From DQ towards DQG, one inequality at a time: hydrazine (H₂NNH₂) with N1–N2 at 2.4 Å, (6e, 6o)

The model geometry is C2, with these bond lengths in Å: N1–N2 1.40; N1–H1, N2–H3 1.02; N1–H2, N2–H4 1.01. Angles: H1–N1–N2 114°, H2–N1–N2 110°. Dihedrals: H1–N1–N2–H3 −32°, H2–N1–N2–H3 91°. From there N1–N2 is set to 2.4 Å, the pieces moving rigidly. H is the Coulomb Hamiltonian of 6 electrons in the 6 natural orbitals of a ¹A CASSCF/cc-pVDZ solution, with 6 inner orbitals (3 a, 3 b) kept full. This finite model is defined by its integrals in double precision, and its lower bounds say nothing about the continuum.

Orbitals (C2 labels; main atomic weights):
1 (a): σ(N1–H1, N2–H3); N 2p 55%, H1/H3 1s 37%
2 (b): σ(N1–H1, N2–H3); N 2p 55%, H1/H3 1s 38%
3 (a): σ(N1–N2); N 2p 99%
4 (b): σ*(N1–N2); N 2p 96%
5 (b): σ*(N1–H1, N2–H3); H1/H3 1s 57%, N 2p 30%
6 (a): σ*(N1–H1, N2–H3); H1/H3 1s 57%, N 2p 27%

The determinant Φ with occupations |222000⟩ lies at −110.9810 hartree. E is H's lowest singlet eigenvalue, in millihartree (mEh) from there, and −E will be called the correlation energy. Starting from the DQ lower bound, how much does each short violated inequality of type G buy?

Energy bounds are rounded outwards (lower ones down, upper ones up). The gaps and percentages that follow come from the printed numbers.

⟨H⟩ is linear in the one- and two-electron density matrices (the moments), so its minimum under conditions that every state obeys is a lower bound, here certified in interval arithmetic. The minimizing moments are called the optimum. With annihilators a, occupations n = a†a and their total N, ⟨B†B⟩ ≥ 0 for any linear combination B of monomials aa (D), a†a† (Q) or a†a (G). The moments are spin-invariant, and obey the sum rules ⟨X(N − 6)⟩ = ⟨XS_z⟩ = 0 for X = 1 or a†a.

Full CI (92 ¹A functions) gives a state Ψ with the leading weights |222000⟩ 0.711, |220200⟩ 0.265, |112011⟩ 0.0069, |110211⟩ 0.0028, |121110⟩ 0.0020, |211101⟩ 0.0019 and occupations 1.978, 1.978, 1.454, 0.546, 0.022, 0.022. Ψ proves E ≤ −179.78 and is numerically exact, so a lower bound's gap to that is its own slack. DQ gives E ≥ −823.0, a gap of 358% of the correlation energy, and DQG gives E ≥ −184.05 (2.4%, in 0.2 s). Each step below finds a few monomials that expose a violation in the last optimum, imposes the condition on all their combinations (a small block of its matrix), and minimizes again. Progress is given as a share of the way from DQ to DQG. Moments are uncertified, and those of the DQ optimum include the occupations 1.000, 1.000, 1.000, 1.000, 1.000, 1.000.

Step 1. The optimum violates G on orbitals 1 [σ(N1–H1, N2–H3)], 4 [σ*(N1–N2)] and 6 [σ*(N1–H1, N2–H3)]. Take B₁ = a†₁↑a₄↓ and B₂ = a†₆↑a₄↓.
rounded mean of | Ψ | DQ
B₁†B₁ = (1−n₁↑)n₄↓ = n₄↓ − n₁↑n₄↓ | 0.003 | 0.029
B₂†B₂ = n₄↓(1−n₆↑) = n₄↓ − n₄↓n₆↑ | 0.269 | 0.006
B₁†B₂ = −n₄↓a†₆↑a₁↑ | −0.002 | −0.477
In the last column the cross term's size exceeds the Cauchy–Schwarz limit √(0.029×0.006) = 0.013. For B = B₁ + B₂, ⟨B†B⟩ = 0.029 + 0.006 − 2×0.477 = −0.919, against 0.268 in Ψ. Then E ≥ −822.7, up by 0.3, and 0.05% of the way.

Step 2. The optimum violates G on orbitals 1 [σ(N1–H1, N2–H3)], 3 [σ(N1–N2)] and 6 [σ*(N1–H1, N2–H3)]. Take B₁ = a†₃↑a₁↓ and B₂ = a†₃↑a₆↓.
rounded mean of | Ψ | after step 1
B₁†B₁ = n₁↓(1−n₃↑) = n₁↓ − n₁↓n₃↑ | 0.269 | 0.105
B₂†B₂ = (1−n₃↑)n₆↓ = n₆↓ − n₃↑n₆↓ | 0.003 | −0.101
B₁†B₂ = (1 − n₃↑)a†₁↓a₆↓ | 0.002 | −0.475
The last column's −0.101 for B₂ is already impossible, and the cross term makes it worse. For B = B₁ + B₂, ⟨B†B⟩ = 0.105 − 0.101 − 2×0.475 = −0.946, against 0.276 in Ψ. Then E ≥ −806.3, up by 16.4, and 2.6% of the way.

Step 3. The optimum violates G on orbitals 1, 2 [σ(N1–H1, N2–H3)], 3 [σ(N1–N2)] and 4 [σ*(N1–N2)]. Take B₁ = a†₂↓a₄↓ and B₂ = a†₁↑a₃↑.
rounded mean of | Ψ | after step 2
B₁†B₁ = (1−n₂↓)n₄↓ = n₄↓ − n₂↓n₄↓ | 0.003 | 0.076
B₂†B₂ = (1−n₁↑)n₃↑ = n₃↑ − n₁↑n₃↑ | 0.008 | 0.076
B₁†B₂ = a†₄↓a₂↓a†₁↑a₃↑ = −a†₁↑a†₄↓a₃↑a₂↓ | 0.000 | 0.420
In the last column the cross term's size exceeds the Cauchy–Schwarz limit √(0.076×0.076) = 0.076. For B = B₁ − B₂, ⟨B†B⟩ = 0.076 + 0.076 − 2×0.420 = −0.688, against 0.011 in Ψ. Then E ≥ −805.9, up by 0.4, and 2.7% of the way.

Step 4. The optimum violates G on orbitals 1, 2 [σ(N1–H1, N2–H3)]. Take B₁ = a†₂↓a₁↓ and B₂ = a†₁↑a₂↑.
rounded mean of | Ψ | after step 3
B₁†B₁ = n₁↓(1−n₂↓) = n₁↓ − n₁↓n₂↓ | 0.011 | 0.129
B₂†B₂ = (1−n₁↑)n₂↑ = n₂↑ − n₁↑n₂↑ | 0.011 | 0.129
B₁†B₂ = a†₁↓a₂↓a†₁↑a₂↑ = a†₁↑a†₁↓a₂↓a₂↑ | 0.005 | −0.438
In the last column the cross term's size exceeds the Cauchy–Schwarz limit √(0.129×0.129) = 0.129. For B = B₁ + B₂, ⟨B†B⟩ = 0.129 + 0.129 − 2×0.438 = −0.618, against 0.032 in Ψ. Then E ≥ −805.6, up by 0.3, and 2.7% of the way.

Step 5. The optimum violates G on orbitals 2 [σ(N1–H1, N2–H3)], 3 [σ(N1–N2)] and 6 [σ*(N1–H1, N2–H3)]. Take B₁ = a†₆↑a₂↓ and B₂ = a†₃↑a₂↓.
rounded mean of | Ψ | after step 4
B₁†B₁ = n₂↓(1−n₆↑) = n₂↓ − n₂↓n₆↑ | 0.984 | 0.064
B₂†B₂ = n₂↓(1−n₃↑) = n₂↓ − n₂↓n₃↑ | 0.269 | 0.052
B₁†B₂ = −n₂↓a†₃↑a₆↑ | 0.000 | −0.328
In the last column the cross term's size exceeds the Cauchy–Schwarz limit √(0.064×0.052) = 0.058. For B = B₁ + B₂, ⟨B†B⟩ = 0.064 + 0.052 − 2×0.328 = −0.540, against 1.253 in Ψ. Then E ≥ −805.6, with no visible gain.

Step 6. The optimum violates G on orbitals 3 [σ(N1–N2)], 4 [σ*(N1–N2)] and 5, 6 [σ*(N1–H1, N2–H3)]. Take B₁ = a†₄↑a₆↓ and B₂ = a†₃↑a₅↓.
rounded mean of | Ψ | after step 5
B₁†B₁ = (1−n₄↑)n₆↓ = n₆↓ − n₄↑n₆↓ | 0.007 | 0.033
B₂†B₂ = (1−n₃↑)n₅↓ = n₅↓ − n₃↑n₅↓ | 0.003 | 0.010
B₁†B₂ = a†₆↓a₄↑a†₃↑a₅↓ = −a†₃↑a†₆↓a₅↓a₄↑ | 0.000 | 0.294
In the last column the cross term's size exceeds the Cauchy–Schwarz limit √(0.033×0.010) = 0.018. For B = B₁ − B₂, ⟨B†B⟩ = 0.033 + 0.010 − 2×0.294 = −0.545, against 0.010 in Ψ. Then E ≥ −804.1, up by 1.5, and 3.0% of the way.

Step 7. The optimum violates G on orbitals 1 [σ(N1–H1, N2–H3)], 3 [σ(N1–N2)], 4 [σ*(N1–N2)] and 5, 6 [σ*(N1–H1, N2–H3)]. Take B₁ = a†₃↑a₆↑, B₂ = a†₄↑a₅↑ and B₃ = a†₃↑a₁↑.
rounded mean of | Ψ | after step 6
B₁†B₁ = (1−n₃↑)n₆↑ = n₆↑ − n₃↑n₆↑ | 0.003 | 0.262
B₂†B₂ = (1−n₄↑)n₅↑ = n₅↑ − n₄↑n₅↑ | 0.008 | 0.261
B₃†B₃ = n₁↑(1−n₃↑) = n₁↑ − n₁↑n₃↑ | 0.270 | 0.181
B₁†B₂ = a†₆↑a₃↑a†₄↑a₅↑ = −a†₄↑a†₆↑a₅↑a₃↑ | 0.000 | 0.305
B₁†B₃ = (1 − n₃↑)a†₆↑a₁↑ | 0.002 | −0.276
B₂†B₃ = a†₅↑a₄↑a†₃↑a₁↑ = a†₃↑a†₅↑a₄↑a₁↑ | 0.013 | 0.200
For B = B₁ − B₂ + B₃, the last column gives ⟨B†B⟩ = 0.262 + 0.261 + 0.181 − 2×0.305 − 2×0.276 − 2×0.200 = −0.858, against 0.259 in Ψ. Then E ≥ −799.0, up by 5.1, and 3.8% of the way.

Step 8. The optimum violates G on orbitals 2 [σ(N1–H1, N2–H3)] and 3 [σ(N1–N2)]. Take B₁ = a†₂↑a₃↑ and B₂ = a†₃↓a₂↓.
rounded mean of | Ψ | after step 7
B₁†B₁ = (1−n₂↑)n₃↑ = n₃↑ − n₂↑n₃↑ | 0.008 | −0.031
B₂†B₂ = n₂↓(1−n₃↓) = n₂↓ − n₂↓n₃↓ | 0.270 | −0.031
B₁†B₂ = a†₃↑a₂↑a†₃↓a₂↓ = a†₃↑a†₃↓a₂↓a₂↑ | 0.004 | 0.348
The last column's −0.031 for B₁ is already impossible, and the cross term makes it worse. For B = B₁ − B₂, ⟨B†B⟩ = −0.031 − 0.031 − 2×0.348 = −0.758, against 0.270 in Ψ. Then E ≥ −798.3, up by 0.7, and 3.9% of the way.

Step 9. The optimum violates G on orbitals 1, 2 [σ(N1–H1, N2–H3)] and 5, 6 [σ*(N1–H1, N2–H3)]. Take B₁ = a†₁↑a₂↑ and B₂ = a†₆↓a₅↓.
rounded mean of | Ψ | after step 8
B₁†B₁ = (1−n₁↑)n₂↑ = n₂↑ − n₁↑n₂↑ | 0.011 | 0.400
B₂†B₂ = n₅↓(1−n₆↓) = n₅↓ − n₅↓n₆↓ | 0.011 | 0.033
B₁†B₂ = a†₂↑a₁↑a†₆↓a₅↓ = a†₂↑a†₆↓a₅↓a₁↑ | 0.005 | 0.428
In the last column the cross term's size exceeds the Cauchy–Schwarz limit √(0.400×0.033) = 0.115. For B = B₁ − B₂, ⟨B†B⟩ = 0.400 + 0.033 − 2×0.428 = −0.423, against 0.012 in Ψ. Then E ≥ −798.2, up by 0.1, and 3.9% of the way.

Step 10. The optimum violates G on orbitals 5, 6 [σ*(N1–H1, N2–H3)]. Take B₁ = a†₅↑a₆↑ and B₂ = a†₆↓a₅↓.
rounded mean of | Ψ | after step 9
B₁†B₁ = (1−n₅↑)n₆↑ = n₆↑ − n₅↑n₆↑ | 0.011 | 0.114
B₂†B₂ = n₅↓(1−n₆↓) = n₅↓ − n₅↓n₆↓ | 0.011 | 0.114
B₁†B₂ = a†₆↑a₅↑a†₆↓a₅↓ = a†₆↑a†₆↓a₅↓a₅↑ | 0.005 | −0.381
In the last column the cross term's size exceeds the Cauchy–Schwarz limit √(0.114×0.114) = 0.114. For B = B₁ + B₂, ⟨B†B⟩ = 0.114 + 0.114 − 2×0.381 = −0.534, against 0.032 in Ψ. Then E ≥ −797.5, up by 0.7, and 4.0% of the way.

Some later steps, taken in the same way:
step | type | the block's lowest eigenvalue | E ≥ | of the way | gap over −E
15 | G | −0.29 | −764.3 | 9.2% | 325%
20 | G | −0.26 | −681.2 | 22% | 279%
30 | G | −0.12 | −522.1 | 47% | 190%
40 | G | −0.066 | −510.1 | 49% | 184%

At step 10, withdrawing the block of step 1, 2, 3, 4, 5, 6, 7, 8, 9 or 10 would cost 7.5, 6.8, under 0.1, under 0.1, under 0.1, 2.5, 4.6, 0.1, 0.7 or 0.7 mEh. After step 40, the whole matrix still has an eigenvalue of −1.3 in G.